A donor with three different masses

The masses along x, y and z are 1, 1.25 and 10. In effective atomic units H = ½p_x² + 0.4p_y² + 0.05p_z² − 1/r. Enclose E, the second level with even parity under x → −x, odd parity under y → −y and even parity under z → −z, in the 3D continuum.

Bounds are rounded outwards (lower ones down, upper ones up). Gaps and percentages come from the printed numbers.

Lowering every inverse mass to 0.1 leaves a Coulomb level with n = 3, so E ≥ −1/(2·0.1·3²) ≥ −0.5556.

To prove E ≥ ε, show that H − ε has at most one negative eigenvalue. For a share t of the kinetic energy, write H − ε = [t(p² + λ²)/2 − 1/r] + W. The bracket is diagonal in the Sturmians, which are Coulomb functions with the common exponent λ and ⟨1/r⟩ = 1. Its entries are tλn − 1, with n = radial nodes + ℓ + 1, so only the first few are negative. W is a sum of squares ‖Xψ‖². Projecting each Xψ on a few Sturmians can only lower it, and leaves a finite matrix (Bazley–Fox).

Take t = 0.1, λ = 1.85 and ε = −0.1712, so that W = 0.45p_x² + 0.35p_y² + 0.000075. Drop the last term, which is positive. Let c₁ to c₈ be ψ's coefficients on (nℓ, abs(m)) = (2p, 1), (3p, 1), (4p, 1), (4f, 3), (4f, 1), (5p, 1), (5f, 3), (5f, 1). The bracket is nonnegative on all others, and on these it gives
  −0.63c₁² − 0.445c₂² − 0.26c₃² − 0.26c₄² − 0.26c₅² − 0.075c₆² − 0.075c₇² − 0.075c₈².
Projected on n ≤ 4, the term in p_x² adds
  0.3171(c₁ + (3/8)c₂ − (√10/10)c₃ − (3/2)c₄ + (√15/10)c₅ − (3√5/40)c₆ − (3√2/8)c₇ + (√30/40)c₈)²
  + 0.3122(c₂ − (√5/5)c₆ − √2 c₇ + (√30/15)c₈)².
The term in p_y² adds
  0.7606(c₁ + (33/74)c₂ − (8√10/185)c₃ + (18/37)c₄ + 0.3768c₅ − (6√5/185)c₆ + (9√2/74)c₇ + (9√30/370)c₈)²
  + 0.8663(c₂ + (7√10/55)c₃ − (1/33)c₄ − (√15/165)c₅ − (4√5/55)c₆ + (3√2/11)c₇ + (3√30/55)c₈)²
  + 0.7417(c₃ − (√10/42)c₄ − (√6/42)c₅ + (√2/2)c₆ − (2√5/21)c₇ − (2√3/21)c₈)²
  + 0.3700(c₄ + (√2/4)c₇)²
  + 0.3700(c₅ + (√2/4)c₈)²
  + 0.3238(c₆)²
  + 0.3238(c₇)²
  + 0.3238(c₈)².
The sum has the diagonal 0.448, 0.929, 0.668, 1.01, 0.269, 0.718, 1.19, 0.454. Eliminating c₈ down to c₁ gives the pivots 0.454, 1.19, 0.634, 0.191, 0.833, 0.237, −0.187, 0.057. With only one negative pivot, E ≥ −0.1712.

Now every square is projected on n ≤ N + 1 and ℓ ≤ max ℓ + 1. The upper bound is Rayleigh–Ritz's on n ≤ N, with its own λ, and both are checked in interval arithmetic.
N | max ℓ | functions | λ | t | lower | upper | gap/binding | seconds, given λ
3 | 2 | 2 | 1.8 | 0.099 | −0.173 | −0.079 | 0.88 | 0.02
4 | 3 | 5 | 1.7 | 0.099 | −0.144 | −0.086 | 0.54 | 0.02
6 | 5 | 14 | 1.5 | 0.099 | −0.120 | −0.0994 | 0.19 | 0.03
8 | 7 | 30 | 1.5 | 0.097 | −0.1098 | −0.1044 | 0.051 | 0.03
11 | 10 | 70 | 1.5 | 0.095 | −0.10727 | −0.10619 | 0.010 | 0.03
15 | 11 | 154 | 1.5 | 0.094 | −0.106833 | −0.10661 | 0.0021 | 0.05
21 | 13 | 336 | 1.5 | 0.094 | −0.106761 | −0.106715 | 4.3e-4 | 0.2
29 | 16 | 672 | 1.5 | 0.094 | −0.1067463 | −0.1067364 | 9.3e-5 | 0.7
λ and t are only roughly tuned in each row, so a row can do worse than an earlier bound. The binding energy obeys 0.1067364 ≤ −E ≤ 0.1067463, and relative gaps use its lower end. The earlier lower bounds fall short of the best upper one by 421% (heaviest mass) and 60% (the worked projection).

At N = 15 and ε = −0.106833, W = 0.453p_x² + 0.353p_y² + 0.003p_z² + 0.001083. Without the term in p_x², the bound is −0.158; without p_y², the bound is −0.35; without p_z², the bound is −0.1086.

Keeping only the lowest angular momenta, at N = 15 and the same λ, with t searched afresh:
max ℓ | its weight in ψ at N = 29 (uncertified) | lower | upper
1 | 0.6423 | none found | −0.079
3 | 0.2154 | −0.138 | −0.093
5 | 0.1022 | −0.1144 | −0.1013
7 | 0.0307 | −0.1086 | −0.1050
9 | 0.0075 | −0.10714 | −0.10626

The best Ritz function's moments (uncertified) are ⟨1/r⟩ ≈ 0.213, ⟨x²⟩ ≈ 9.05, ⟨y²⟩ ≈ 23.9, ⟨z²⟩ ≈ 8.26, ⟨p_x²⟩ ≈ 0.0420, ⟨p_y²⟩ ≈ 0.146 and ⟨p_z²⟩ ≈ 0.547.

Other levels, bounded the same way:
sector | level | lower | upper | level − E ≥ | ≤
even in x, even in y, even in z | 1 | −1.00663 | −1.00641 | −0.89990 | −0.89966
even in x, even in y, odd in z | 1 | −0.42196 | −0.42191 | −0.31523 | −0.31516
even in x, odd in y, odd in z | 1 | −0.13316 | −0.13314 | −0.02643 | −0.02639
even in x, odd in y, even in z | 1 | −0.20180 | −0.20177 | −0.09507 | −0.09502

Varying the mass along z:
mass along z | binding at least | at most
3 | 0.07944 | 0.07945
7 | 0.09737 | 0.09739
10 | 0.10673 | 0.10675
14 | 0.11611 | 0.11634